A one-dimensional atom A₂BC with contact forces

The real line holds two bosons A of mass 4 and charge −1, one particle B of mass 1 and charge −1 and a fixed centre C of charge 6. H = Σpᵢ²/2mᵢ + Σgᵢⱼδ(xᵢ − xⱼ) over six pairs (ħ = 1), with the charges' products g(AA) = 1, g(AB) = 1, g(AC) = −6 and g(BC) = −6. Is A₂BC stable, and where is the bottom E of its spectrum?

Decimal bounds, including those on the margin of stability, are rounded outwards (lower ones down, upper ones up). Percentages come from the printed bounds.

A pair of reduced mass μ has the cusp exp(−κ|x|), with κ = −μg: κ(AA) = −1 × 2 = −2, κ(AB) = −1 × 4/5 = −4/5, κ(AC) = 6 × 4 = 24 and κ(BC) = 6 × 1 = 6. So AC is bound at −½ × 24 × 6 = −72 and BC is bound at −½ × 6 × 6 = −18.

Share each particle's kinetic energy equally among its attractive pairs (one for A, one for B), which then have reduced masses μ(AC) = 4 and μ(BC) = 1. Dropping the AA and AB repulsion leaves E ≥ −Σμg²/2 = −162.

Barta: E is at least the least Hψ/ψ of any positive ψ. The product ψ of the six cusps cancels every δ, and decays in each gap at the rate a = Σκ of the pairs spanning it. With vᵢ = −∂ᵢ ln ψ/mᵢ, the six orderings up to reflection have
ordering | a | v | Hψ/ψ = −Σ½mv² | probability
AABC | 106/5, 232/5, 54 | −53/10, −63/10, −38/5, 0 | −2809/50 − 3969/50 − 722/25 = −4111/25 | 0.0206
AACB | 106/5, 232/5, 22/5 | −53/10, −63/10, 0, 22/5 | −2809/50 − 3969/50 − 242/25 = −3631/25 | 0.2532
ABAC | 106/5, 136/5, 54 | −53/10, −6, −67/10, 0 | −2809/50 − 18 − 4489/50 = −4099/25 | 0.0352
ABCA | 106/5, 136/5, 106/5 | −53/10, −6, 0, 53/10 | −2809/50 − 18 − 2809/50 = −3259/25 | 0.0896
ACAB | 106/5, 136/5, 22/5 | −53/10, 0, 57/10, 22/5 | −2809/50 − 3249/50 − 242/25 = −3271/25 | 0.4319
BAAC | 22/5, 136/5, 54 | −22/5, −57/10, −67/10, 0 | −242/25 − 3249/50 − 4489/50 = −4111/25 | 0.1695
The least value, in AABC and BAAC, proves E ≥ −4111/25 = −164.4400. The probabilities go as 1/Πa, and averaging with their unrounded values gives E ≤ −141.9975.

The v need not be a gradient. Squaring ∂ᵢ + mᵢvᵢ proves E ≥ −max Σ½mv² whenever the separation speeds of two neighbours, before and after their exchange, add up to at least −2g: −2 for AA, −2 for AB, 12 for AC and 12 for BC. The centre C keeps v = 0. The optimum rounds to this, with v reversed and negated in mirror images.
ordering | v | Σ½mv²
AABC | −4.84, −5.84, −7.34, 0 | 142.0002
AACB | −5.21, −6.21, 0, 4.66 | 142.2742
ABAC | −4.93, −5.73, −6.23, 0 | 142.65205
ABCA | −5.37, −6, 0, 5.77 | 142.2596
ACAB | −5.73, 0, 5.79, 4.42 | 142.4822
BAAC | −4.07, −5.27, −6.27, 0 | 142.45405
In ACAB, for instance, AC has 5.73 + 6.27 = 12 with CAAB, CA has 5.79 + 6.21 = 12 with AACB and AB has −1.37 − 0.63 = −2 with ACBA. Hence E ≥ −142.65205.

For an upper bound, let the rate in a gap depend freely on the two groups that it separates: a = 21.8 for A–ABC, 4.5 for B–A₂C, 52.8 for C–A₂B, 46.3 for A₂–BC and 27.4 for AB–AC.
ordering | probability | v | Σ½mv² | contacts Σga
AABC | 0.0215 | −5.45, −6.125, −6.5, 0 | 155.6 | 21.8 + 46.3 − 316.8 = −248.7
AACB | 0.2522 | −5.45, −6.125, 0, 4.5 | 144.6 | 21.8 − 277.8 − 27 = −283
ABAC | 0.0363 | −5.45, −5.6, −6.35, 0 | 155.7 | 21.8 + 27.4 − 316.8 = −267.6
ABCA | 0.0880 | −5.45, −5.6, 0, 5.45 | 134.5 | 21.8 − 164.4 − 130.8 = −273.4
ACAB | 0.4261 | −5.45, 0, 5.725, 4.5 | 135.1 | −130.8 − 164.4 + 4.5 = −290.7
BAAC | 0.1759 | −4.5, −5.725, −6.35, 0 | 156.3 | 4.5 + 27.4 − 316.8 = −284.9
The unrounded entries give E ≤ −142.1277, and sums of 3, 8 and 24 such functions, with identical particles told apart and then symmetrized, give −142.1807, −142.2261 and −142.2403 (0.74 s).

Against E ≤ −142.2403, relative gaps are 14% for shared kinetic energy, 16% for Barta and 0.11% for the unrounded v, whose bound is −142.4015 (9 ms). Dropping the AA repulsion lowers that to −153.560. Dropping the AB repulsion lowers that to −150.741. Uncertified, the optimum's multipliers (and the trial state) give probability 0.414 (0.422) to ACAB, 0.250 (0.250) to AACB and 0.189 (0.182) to BAAC, the trial state's three likeliest orderings, while ⟨δ⟩ is 10.41 (10.65) for AA, 3.59 (3.65) for AB, 22.87 (22.88) for AC and 4.66 (4.67) for BC.

The same bound on the fragments gives thresholds of at least −132.7505 for B + A₂C, at least −85.5360 for A + ABC, −72 for AB + AC, −18 for A₂ + BC and 0 for C + A₂B. So A₂BC is stable, by at least 9.4898, or about 6.7% of |E|.